(s + d)⊗h pseudo-Jahn–Teller model: second level of a sector

A level |s⟩ (σz = −1) and five degenerate levels |i⟩ (σz = +1) are mixed by five degenerate vibrations aᵢ. Their number of quanta, N = Σaᵢ†aᵢ, has no cut-off, and in units of one quantum
H = N + 0.25σz + 0.4Σᵢ(|s⟩⟨i| + |i⟩⟨s|)(aᵢ + aᵢ†).
Enclose the second-lowest eigenvalue E among the states that H connects to |s⟩ with no quanta.

Bounds are rounded outwards (lower ones down, upper ones up). Gaps come from the printed numbers.

Rotations and reflections leave one state for each N: (Σaᵢ†²)ʲ on the starting state for N = 2j, and Σaᵢ†|i⟩⟨s| on that for N = 2j+1. Raising an |s⟩ state gives Σaᵢaᵢ† = N + 5 as the squared norm, and lowering it gives N. In this chain d(n) = ⟨n|H|n⟩ and β(n) = ⟨n−1|H|n⟩², counting sites from 0.
d(2j) = 2j − 0.25, β(2j) = 0.16(2j).
d(2j+1) = (2j+1) + 0.25 = 2j + 1.25, β(2j+1) = 0.16(2j+5).
Thus d = −0.25, 1.25, 1.75, 3.25, 3.75, 5.25, 5.75, 7.25, … and β = 0, 0.8, 0.32, 1.12, 0.64, 1.44, 0.96, 1.76, ….

For any weight q > 0, a link can lower the energy by at most qψ(n)² + (β/q)ψ(n−1)², by a completed square. So H ≥ diag R, with R(n) = d(n) − q(n) − β(n+1)/q(n+1) and q(0) = 0. For the tail, q(2j) = 0.5(2j) and q(2j+1) = 0.25(2j+5) give
R(2j) = 2j − 0.25 − 0.5(2j) − 0.64 = j − 0.89,
R(2j+1) = 2j + 1.25 − 0.25(2j+5) − 0.32 = 1.5j − 0.32.
Beyond site 6, R(n) ≥ R(8) = 3.11 ≥ x = 0.904, so there the pivots of H − x, eliminated inwards by p(n) = d(n) − x − β(n+1)/p(n+1), are at least q(n). From q(7) = 2.75, rounding down:
p(6): 4.846 − 1.76/2.75 → 4.206
p(5): 4.346 − 0.96/4.206 → 4.117
p(4): 2.846 − 1.44/4.117 → 2.496
p(3): 2.346 − 0.64/2.496 → 2.089
p(2): 0.846 − 1.12/2.089 → 0.309
p(1): 0.346 − 0.32/0.309 → −0.69
p(0): −1.154 + 0.8/0.69 → 0.005
With one negative pivot, Sylvester's law of inertia allows at most one level below x, so E ≥ 0.904.

Cutting the chain after site 6 can only raise each level (Ritz). At x = 0.906, rounding up:
p(6): 4.844 → 4.844
p(5): 4.344 − 0.96/4.844 → 4.146
p(4): 2.844 − 1.44/4.146 → 2.497
p(3): 2.344 − 0.64/2.497 → 2.088
p(2): 0.844 − 1.12/2.088 → 0.308
p(1): 0.344 − 0.32/0.308 → −0.694
p(0): −1.156 + 0.8/0.694 → −0.003
Two are negative, so E < 0.906.

Likewise, with more digits and enough sites to converge, for levels 1 to 3:
level | uncoupled | lower | upper
1 | −0.25 | −0.6954 | −0.6953
2 | 1.25 | 0.9052 | 0.9053
3 | 1.75 | 1.8691 | 1.8692
Levels 2 and 3 stay at least 0.963 apart.

Levels 1 to 3 have the mean spacing D ≈ 1.28. Each row is a separate certificate, whose pivots keep more digits than the worked ones.
last site kept | lower (pivots) | upper (chain cut there) | gap/D | time
1 | 0.11 (tail) | 1.67 | 1.2 | 2 ms
2 | 0.83 | 1.21 | 0.30 | 4 ms
3 | 0.895 | 0.940 | 0.035 | 4 ms
5 | 0.90507 | 0.90547 | 3.1e-4 | 3 ms
6 | 0.905193 | 0.905232 | 3.0e-5 | 4 ms
8 | 0.905215555 | 0.905215609 | 4.2e-8 | 3 ms
(tail): set by the least R further out.

The uncertified eigenvector's largest weights are 57% on site 2, 17% on site 1 and 15% on site 3, with ⟨N⟩ ≈ 1.81 and ⟨σz⟩ ≈ −0.368.